Casimir inequalities for the spin-(½, 1) Heisenberg ladder with staggered dimerization

Each cell n ∈ ℤ has spins aₙ and bₙ of lengths ½ and 1 (ħ = 1), and

H = Σₙ [4 bₙ·aₙ₊₁ + 3 aₙ·bₙ₊₁ + 6 aₙ·bₙ].

Bound the ground-state energy per cell, e, in exact rationals by adding angular momenta.

Bounds and percentage ranges are rounded outwards (lower ends down, upper ends up), but a fraction's decimal after ≈ is rounded to the nearest. The gap and percentages come from the printed bounds.

Averaged over n, let x = ⟨bₙ·aₙ₊₁⟩, y = ⟨aₙ·bₙ₊₁⟩ and z = ⟨aₙ·bₙ⟩, so that e = 4x + 3y + 6z. A block here is two groups of spins, with one coupling inside each and one between them. The pairs in a group of total length A add up to [A(A + 1) − Σs(s + 1)]/2, and groups of lengths A ≥ B have a scalar product in [−B(A + 1), AB]. A block's lowest level is a linear inequality on the means, and a linear program combines these.

Single bonds give x ≥ −1, y ≥ −1 and z ≥ −1, so e ≥ −4 − 3 − 6 = −13.

Blocks of three spins:
- a₂·(b₁ + b₃) ≥ −½×(2 + 1), so x + y ≥ −3/2 (the last optimum had −2).
- a₂·(b₁ + b₂) ≥ −½×(2 + 1), so x + z ≥ −3/2 (was −2).
- a₁·(b₁ + b₂) ≥ −½×(2 + 1), so y + z ≥ −3/2 (was −2).
Then e = (1/2)(x + y) + (7/2)(x + z) + (5/2)(y + z) ≥ −3/4 − 21/4 − 15/4 = −39/4 = −9.75. An optimal point is x = −3/4, y = −3/4, z = −3/4.

Blocks of four spins:
- a₂·(b₁ + b₂ + b₃) ≥ −½×(3 + 1), so x + y + z ≥ −2 (was −9/4).
Then e = (x + y + z) + 3(x + z) + 2(y + z) ≥ −2 − 9/2 − 3 = −19/2 = −9.5. An optimal point is x = −1/2, y = −1/2, z = −1. Such blocks of five or six gain nothing in x, y and z alone.

All two-group blocks of up to six among seven consecutive spins (ordered a₁, b₁, a₂, …), with 12 unknowns, stay at −19/2.

From above, take products of blocks in which two groups at full length are coupled to their least total spin. The projection theorem gives the moments, and a bond between blocks has their product. Periods of 1, 2, 3 and 4 cells were searched.
- Single spins, repeated every cell: point a₁ up and b₁ down. Then x = −1/2, y = −1/2 and z = −1/2, so e ≤ −13/2 = −6.5.
- Pairs, repeated every cell: couple b₁ with a₁ to total spin ½, pointing up, so that ⟨a₁·b₁⟩ = −1, ⟨bᶻ₁⟩ = 2/3 and ⟨aᶻ₁⟩ = −1/6. Then x = −1/9, y = −1/9 and z = −1, so e ≤ −61/9 ≈ −6.7778.
- Up to five spins, repeated every two cells: couple b₁ + b₂ (spin 2) with a₁ + a₂ (spin 1) to total spin 1, pointing up, so that, for example, ⟨a₁·b₁⟩ = −3/4, ⟨bᶻ₁⟩ = 3/4 and ⟨aᶻ₁⟩ = −1/4. Then x = (−3/4 − 3/16)/2 = −15/32, y = (−3/4 − 3/16)/2 = −15/32 and z = −3/4, so e ≤ −249/32 ≈ −7.7813.

Numerically, locally translation-invariant density matrices on 9 spins certify e ≥ −8.702 (1 s for the best cluster tried), and a matrix-product state of bond dimension 32 certifies e ≤ −8.668 (0.6 s). The gap between the rational bounds −19/2 and −249/32 is 1.72, about 20% of |e| ≈ 8.668. By the numerical bounds, the rational lower bound's own error is 46 to 49% of that gap.

The matrix-product state has x = −0.585, y = −0.519 and z = −0.795 (uncertified). Its excess over −19/2 is the sum of each inequality's slack times its multiplier:

inequality | slack | multiplier | product
x + y + z ≥ −2 | 0.101 | 1 | 0.101
x + z ≥ −3/2 | 0.120 | 3 | 0.360
y + z ≥ −3/2 | 0.186 | 2 | 0.372

These products, from the rounded means, add up to 0.833.

With coupling J on the z bonds, e = 4x + 3y + Jz. The inequalities above give:

J | optimal x, y, z | e ≥
0 to 4 | −1, −1/2, −1/2 | −11/2 − (1/2)J
4 to 16 | −1/2, −1/2, −1 | −7/2 − J